Borromean windows of AABC and its parts, in soft-core wells

Particles move in the three-dimensional continuum at zero total momentum, with H = Σkᵢpᵢ² + gΣxᵢⱼ v(rᵢⱼ), p = −i∇ and v(r) = 6 exp(−(r/0.4)²) − exp(−r²). Here k = ħ²/2m is 1/3 for A, 1 for B and 1/3 for C, and x is 0 for AA, 1 for AB, 0.35 for AC and 0 for BC. Like particles are bosons. For AAB, AAC, ABC and AABC, numbered as written, bound the critical g above which H has negative spectrum. Which can be bound while none of their parts is?

Bounds are rounded outwards (lower ones down, upper ones up), which can only narrow a proved window. The table's ratios come from the printed bounds, and are also rounded outwards.

Counting nodes at zero energy shows that p² + gv first binds at g₀ ∈ [4.928, 4.9281]. So a pair binds at g₀(kᵢ + kⱼ)/x, which is in [6.570, 6.571] for AB and [9.386, 9.387] for AC.
If the kinetic energy T is at least Σaᵢⱼpᵢⱼ², with each pᵢⱼ conjugate to rᵢⱼ, then H ≥ 0 for g ≤ g₀ min(a/x). The naive shares (kᵢ + kⱼ)/(number of bodies − 1) drop each pair's overall motion, and Hall and Post's (kᵢ + kⱼ)(mᵢ + mⱼ)/Σm do not. Better still, take a simplex with squared edges Dᵢⱼ, put (Dⱼₗ − Dᵢₗ)/2Dᵢⱼ of each spectator's pₗ into pᵢⱼ, match T whenever pᵢ = −pⱼ and the rest vanish, and tune D until a is nearly proportional to x. Shares and their equations are exact rationals, used unrounded, and decimals of a/x are rounded down. In the other direction, a trial state has negative energy above g = ⟨T⟩/⟨−Σxv⟩.

AAB. For AB, the naive a/x = 2/3 gives 3.285, and Hall and Post's 16/21 gives 3.754. Edges D₁₂ = 23 and D₁₃ = 21 give p₁₂ = (p₁ − p₂)/2 and p₁₃ = (p₁ − p₃)/2 − (1/21)p₂. Matching needs
a₁₂ + 0.5998 a₁₃ ≈ 0.6667
(1/4) a₁₂ + 1.2046 a₁₃ ≈ 1.333
so T ≈ 0.003225 p₁₂² + 1.106 (p₁₃² + p₂₃²). Now a/x ≥ 1.106, and nothing binds up to 5.450.

AAC. For AC, the naive a/x = 20/21 gives 4.693, and Hall and Post's 1.269 gives 6.253. Edges D₁₂ = 38 and D₁₃ = 26 give p₁₂ = (p₁ − p₂)/2 and p₁₃ = (p₁ − p₃)/2 − (3/13)p₂. Matching needs
a₁₂ + (361/338) a₁₃ = 2/3
(1/4) a₁₂ + (725/676) a₁₃ = 2/3
so T = (4/1089) p₁₂² + (676/1089) (p₁₃² + p₂₃²). Now a/x ≥ 1.773, and nothing binds up to 8.737.

ABC. For AB and AC, the naive a/x = (2/3, 20/21) gives 3.285, and Hall and Post's (16/21, 80/49) gives 3.754. Better, C's motion relative to AB has the kinetic coefficient 7/12, which its own pairs can share, and that holds them unbound up to g₀ × (7/12)/0.35 ≥ 8.213. So AB's bound, 6.570, applies to ABC too.

AABC. For AB and AC, the naive a/x = (4/9, 0.6349) gives 2.190, and Hall and Post's (8/15, 8/7) gives 2.628. Edges D₁₂ = 68, D₁₃ = 66, D₁₄ = 90 and D₃₄ = 111 give p₁₂ = (p₁ − p₂)/2, p₁₃ = (p₁ − p₃)/2 − (1/66)p₂ + (7/44)p₄, p₁₄ = (p₁ − p₄)/2 + (11/90)p₂ + (1/4)p₃ and p₃₄ = (p₃ − p₄)/2 + (4/37)(p₁ + p₂). Matching needs
a₁₂ + 0.5308 a₁₃ + 0.2854 a₁₄ ≈ 0.6667
(1/4) a₁₂ + 1.2351 a₁₃ + 0.0788 a₁₄ + 0.1536 a₃₄ ≈ 1.333
(1/4) a₁₂ + 0.1466 a₁₃ + 1.3872 a₁₄ + 0.3698 a₃₄ ≈ 0.6667
0.8688 a₁₃ + (9/8) a₁₄ + a₃₄ ≈ 1.333
so T ≈ 0.001294 p₁₂² + 1.056 (p₁₃² + p₂₃²) + 0.3683 (p₁₄² + p₂₄²) + 0.001918 p₃₄². Now a/x ≥ (1.055, 1.052), and nothing binds up to 5.184.

Sums of correlated Gaussians (their number and time in brackets) give upper bounds. A cluster also has negative spectrum once any part of it does, which gives the better upper bound 6.571 for ABC (from AB) and 6.219 for AABC (from AAB). The last column is the critical g relative to the g at which one of the cluster's pairs first binds, so it is at most 1.
cluster | critical g ≥ | ≤, small basis | ≤, large basis | ratio
AAB | 5.450 | 6.266 (8, 0.1 s) | 6.219 (32, 1 s) | [0.829, 0.947]
AAC | 8.737 | 9.467 (8, 0.1 s) | 9.327 (32, 0.9 s) | [0.930, 0.994]
ABC | 6.570 | 6.640 (8, 0.09 s) | 6.586 (32, 0.5 s) | [0.999, 1.000]
AABC | 5.184 | 6.366 (10, 0.2 s) | 6.223 (48, 3.0 s) | [0.788, 0.947]
AAB is bound with no bound part for 6.219 < g ≤ 6.570. AAC is bound with no bound part for 9.327 < g ≤ 9.386. ABC has exactly the critical g of AB, and so no window. AABC has negative spectrum before any pair does, but AAB is only excluded up to 5.450, so which of them binds first is undecided.